An electron and a repulsive charge in a spherical cavity with a harmonic potential: hypervirial bounds

In effective atomic units, H = −½∇² + 1/r + ½r² acts in the 3D continuum region r < 1, with ψ = 0 at r = 1. Use moments of the density to locate E, the lowest level with ℓ = 0, and its force on the wall at r = R = 1, meaning −∂E/∂R at fixed potential. Levels are counted within that sector.

Bounds, including intermediate ones, are rounded outwards (lower ones down, upper ones up), and the e at which the search starts is rounded down. Gaps come from the printed numbers.

With r = x and e = 2E, u = r × (radial function) obeys −u″ + Qu = eu, where Q = 2/x + x². Let ∫u² dx = 1 and w = u′(1)². For g(0) = 0, the commutator with g∂ + ∂g gives ⟨Dg⟩ = g(1)w, where Dg = ½g‴ + 2(e − Q)g′ − Q′g. So
  g = x: w = 2e − 2⟨1/x⟩ − 4⟨x²⟩
  g = x²: w = 4e⟨x⟩ − 6 − 6⟨x³⟩
  g = x³: w = 6e⟨x²⟩ + 3 − 10⟨x⟩ − 8⟨x⁴⟩
  g = x⁴: w = 8e⟨x³⟩ + 12⟨x⟩ − 14⟨x²⟩ − 10⟨x⁵⟩
  g = x⁵: w = 10e⟨x⁴⟩ + 30⟨x²⟩ − 18⟨x³⟩ − 12⟨x⁶⟩
  g = x⁶: w = 12e⟨x⁵⟩ + 60⟨x³⟩ − 22⟨x⁴⟩ − 14⟨x⁷⟩
  g = x⁷: w = 14e⟨x⁶⟩ + 105⟨x⁴⟩ − 26⟨x⁵⟩ − 16⟨x⁸⟩
  g = x⁸: w = 16e⟨x⁷⟩ + 168⟨x⁵⟩ − 30⟨x⁶⟩ − 18⟨x⁹⟩
If Dg > 0 inside and g(1) ≤ 0, the two sides have opposite signs, so no level has that e. Dg is linear in e, so checking two energies excludes all between. The windows below are placed knowing the levels, from local-energy bounds.

Since 1/r + ½r² ≥ 1.5, and the lowest level without it is at least 4.934, E ≥ 6.434. The search therefore starts at e = 12.

g = −3x² − 5x³ + 3x⁴ + 37x⁵ − 50x⁶ + 18x⁷ has g(1) = 0 and
  x·Dg = e(−12x² − 30x³ + 24x⁴ + 370x⁵ − 600x⁶ + 252x⁷) + 3x + 86x² + 1068x³ − 3648x⁴ + 3030x⁵ − 498x⁶ − 444x⁷ + 700x⁸ − 288x⁹.
At e = 12 that is 3x − 58x² + 708x³ − 3360x⁴ + 7470x⁵ − 7698x⁶ + 2580x⁷ + 700x⁸ − 288x⁹, which stays above 0.82x on 0 < x < 1, coming closest near x = 0.75.
At e = 12.5 that is 3x − 64x² + 693x³ − 3348x⁴ + 7655x⁵ − 7998x⁶ + 2706x⁷ + 700x⁸ − 288x⁹, which stays above 0.1x on 0 < x < 1, coming closest near x = 0.39.
This excludes 12 ≤ e ≤ 12.5.

g = −9x² + x³ − 46x⁴ + 225x⁵ − 308x⁶ + 171x⁷ − 34x⁸ has g(1) = 0 and
  x·Dg = e(−36x² + 6x³ − 368x⁴ + 2250x⁵ − 3696x⁶ + 2394x⁷ − 544x⁸) + 57x − 562x² + 7394x³ − 22476x⁴ + 24723x⁵ − 9698x⁶ − 1680x⁷ + 4312x⁸ − 2736x⁹ + 612x¹⁰.
At e = 12.5 that is 57x − 1012x² + 7469x³ − 27076x⁴ + 52848x⁵ − 55898x⁶ + 28245x⁷ − 2488x⁸ − 2736x⁹ + 612x¹⁰, which stays above 0.07x on 0 < x < 1, coming closest near x = 0.78.
At e = 13 that is 57x − 1030x² + 7472x³ − 27260x⁴ + 53973x⁵ − 57746x⁶ + 29442x⁷ − 2760x⁸ − 2736x⁹ + 612x¹⁰, which stays above 0.13x on 0 < x < 1, coming closest near x = 0.47.
This excludes 12.5 ≤ e ≤ 13.

g = −x − 13x² − 13x³ + 311x⁴ − 699x⁵ + 586x⁶ − 171x⁷ has g(1) = 0 and
  x·Dg = e(−2x − 52x² − 78x³ + 2488x⁴ − 6990x⁵ + 7032x⁶ − 2394x⁷) + 2 + 39x + 3862x² − 25320x³ + 47820x⁴ − 30743x⁵ + 1336x⁶ + 8388x⁷ − 8204x⁸ + 2736x⁹.
At e = 23 that is 2 − 7x + 2666x² − 27114x³ + 105044x⁴ − 191513x⁵ + 163072x⁶ − 46674x⁷ − 8204x⁸ + 2736x⁹, which stays above 1.3 on 0 < x < 1, coming closest near x = 0.31.
At e = 29 that is 2 − 19x + 2354x² − 27582x³ + 119972x⁴ − 233453x⁵ + 205264x⁶ − 61038x⁷ − 8204x⁸ + 2736x⁹, which stays above 0.22 on 0 < x < 1, coming closest near x = 0.24.
This excludes 23 ≤ e ≤ 29.

Local-energy bounds show that the lowest level is the only one between e = 13 and 23, with the next Δ ≈ 31.1 higher. For each degree of g, linear programs extend chains of excluded windows inwards from those two values until the steps become small, each aimed part of the way to the known level and checked exactly. On what is left, any g with g(1) = 1 puts w between the extremes of Dg.
degree | new windows | e ≥ | e ≤ | gap/Δ | w ≥ | w ≤ | seconds
4 | 0 | 13 | 23 | 0.32 | 7 | 40 | 0.06
6 | 0 | 13 | 23 | 0.32 | 16 | 40 | 0.08
8 | 13 | 13.6 | 15.2 | 0.051 | 19.5 | 24.6 | 0.3
10 | 24 | 14.33 | 14.88 | 0.018 | 22.1 | 24.1 | 0.6
12 | 9 | 14.50 | 14.88 | 0.012 | 22.7 | 24.1 | 0.4
14 | 4 | 14.52 | 14.87 | 0.011 | 22.7 | 24.0 | 0.3
16 | 4 | 14.53 | 14.87 | 0.011 | 22.8 | 24.0 | 0.4
The best of these give 7.26 ≤ E ≤ 7.44, and the force w/(2R³) = w/2 lies between 11.40 and 12.00.

The eigenfunction has e ≈ 14.86, ⟨1/x⟩ ≈ 2.263, ⟨x⟩ ≈ 0.5237 and ⟨x²⟩ ≈ 0.3054 (uncertified), so the first relation reads w ≈ 29.72 − 4.53 − 1.22 ≈ 24.0.